Matching powers in a factorization for a linear rotor in an axial field

(a) A linear rotor has H = L² + V with V = (7/2) cos θ − (33/4) cos²θ − 9 cos³θ − 9 cos⁴θ, in units of its rotational constant. E₀ is its lowest energy with L_z = 1. Choose the factorization so as to cancel as much of V as possible. Does it give E₀ exactly?
(b) As in (a), with V = (13/2) cos θ − 15 cos²θ − 18 cos³θ − 9 cos⁴θ.

Bounds are rounded outwards (lower ones down, upper ones up). Gaps and percentages come from the rounded numbers as printed.

(a) Writing ψ = f(θ) sin θ e^(iϕ) turns H into −∇² + V on f, where ∇²f = f″ + 3f′ cot θ, with weight sin³θ, and V gains the constant 2. With c = cos θ ∈ [−1, 1] and the constant 2 included, V = −9c⁴ − 9c³ − 33c²/4 + 7c/2 + 2.

For real W(θ), integrating ‖f′ + Wf‖² by parts gives H = A†A + U, with A = d/dθ + W and U = V + div W − W², where div W = W′ + 3W cot θ. As A†A ≥ 0, E₀ ≥ inf U, and a number lies under U if the difference can be written with no negative term. Take W = (ac + b) sin θ, and cancel the coefficients in U of
  c⁴: a² − 9 = 0, take a = 3
  c³: 2ab − 9 = 6b − 9 = 0, so b = 3/2

With W = (3c + 3/2) sin θ,
  div W = 15c² + 6c − 3 and W² = −9c⁴ − 9c³ + 27c²/4 + 9c + 9/4
  U = c/2 − 13/4
  U + 15/4 = c/2 + 1/2 = (1/2)(c + 1) ≥ 0
so E₀ ≥ −15/4 = −3.75, though not with equality, as U isn't constant.

It pays to cancel less. For W = (10c/3 + 7/6) sin θ,
  div W = 50c²/3 + 14c/3 − 10/3 and W² = −100c⁴/9 − 70c³/9 + 39c²/4 + 70c/9 + 49/36
  U = 19c⁴/9 − 11c³/9 − 4c²/3 + 7c/18 − 97/36
  U + 121/40 = (19/9)(c² − 11c/38 − 3/8)² + (25/342)(c − 19/40)² + 11/640 ≥ 0
so E₀ ≥ −121/40 > −3.03.

Upper bound. The mean energy of any trial state is at least E₀. Take f = 1 + c, so that f′ = −sin θ. Averaging over the normalized measure, ⟨cⁿ⁺²⟩/⟨cⁿ⟩ = (n + 1)/(n + 5) and odd moments vanish, so ⟨c²⟩ = 1/5, ⟨c⁴⟩ = 3/35 and ⟨c⁶⟩ = 1/21. Then
  norm = ⟨c² + 2c + 1⟩ = 1/5 + 1 = 6/5
  kinetic = ⟨−c² + 1⟩ = −1/5 + 1 = 4/5
  potential = ⟨−9c⁶ − 27c⁵ − 141c⁴/4 − 22c³ + 3c²/4 + 15c/2 + 2⟩ = −3/7 − 423/140 + 3/20 + 2 = −13/10
and E₀ ≤ (4/5 − 13/10)/(6/5) = −5/12 < −0.41.

A more flexible state does better. Take f = 1 + 2c + 5c², so that f′ = (−10c − 2) sin θ. With ⟨c⁸⟩ = 1/33 as well,
  norm = ⟨25c⁴ + 20c³ + 14c² + 4c + 1⟩ = 15/7 + 14/5 + 1 = 208/35
  kinetic = ⟨−100c⁴ − 40c³ + 96c² + 40c + 4⟩ = −60/7 + 96/5 + 4 = 512/35
  potential = ⟨−225c⁸ − 405c⁷ − 2049c⁶/4 − 479c⁵/2 − 81c⁴/2 + 47c³ + 135c²/4 + 23c/2 + 2⟩ = −75/11 − 683/28 − 243/70 + 27/4 + 2 = −9984/385
and E₀ ≤ (512/35 − 9984/385)/(208/35) = −272/143 < −1.90.

So −3.03 ≤ E₀ ≤ −1.90, a gap of 5.7% of the height above the bottom of the well (19.8). Numerically (uncertified) E₀ ≈ −2.908. On the same scale the lower bounds −3.75 and −3.03 miss it by 4.3% and 0.62%, and the upper bounds −0.41 and −1.90 by 13% and 5.1%.

(b) With c = cos θ ∈ [−1, 1] and the constant 2 included, V = −9c⁴ − 18c³ − 15c² + 13c/2 + 2.

Take W = (ac + b) sin θ, and cancel the coefficients in U of
  c⁴: a² − 9 = 0, take a = 3
  c³: 2ab − 18 = 6b − 18 = 0, so b = 3

With W = (3c + 3) sin θ,
  div W = 15c² + 12c − 3 and W² = −9c⁴ − 18c³ + 18c + 9
  U = c/2 − 10
  U + 21/2 = c/2 + 1/2 = (1/2)(c + 1) ≥ 0
so E₀ ≥ −21/2 = −10.5, though not with equality, as U isn't constant.

It pays to cancel less. For W = (19c/6 + 17/6) sin θ,
  div W = 95c²/6 + 34c/3 − 19/6 and W² = −361c⁴/36 − 323c³/18 + 2c² + 323c/18 + 289/36
  U = 37c⁴/36 − c³/18 − 7c²/6 − c/9 − 331/36
  U + 193/20 = 37c⁴/36 − c³/18 − 7c²/6 − c/9 + 41/90 = (37/36)(c² − c/37 − 3/5)² + (439/6660)(c − 481/439)² + 141/21950 ≥ 0
so E₀ ≥ −193/20 = −9.65.

Upper bound. Take f = 1 + 4c, so that f′ = −4 sin θ. Averaging over the normalized measure, ⟨cⁿ⁺²⟩/⟨cⁿ⟩ = (n + 1)/(n + 5) and odd moments vanish, so ⟨c²⟩ = 1/5, ⟨c⁴⟩ = 3/35 and ⟨c⁶⟩ = 1/21. Then
  norm = ⟨16c² + 8c + 1⟩ = 16/5 + 1 = 21/5
  kinetic = ⟨−16c² + 16⟩ = −16/5 + 16 = 64/5
  potential = ⟨−144c⁶ − 360c⁵ − 393c⁴ − 34c³ + 69c² + 45c/2 + 2⟩ = −48/7 − 1179/35 + 69/5 + 2 = −866/35
and E₀ ≤ (64/5 − 866/35)/(21/5) = −418/147 < −2.84.

So −9.65 ≤ E₀ ≤ −2.84, a gap of 26% of the height above the bottom of the well (25.9). Numerically (uncertified) E₀ ≈ −9.593. On the same scale the lower bounds −10.50 and −9.65 miss it by 3.5% and 0.22%, and the upper by 26%.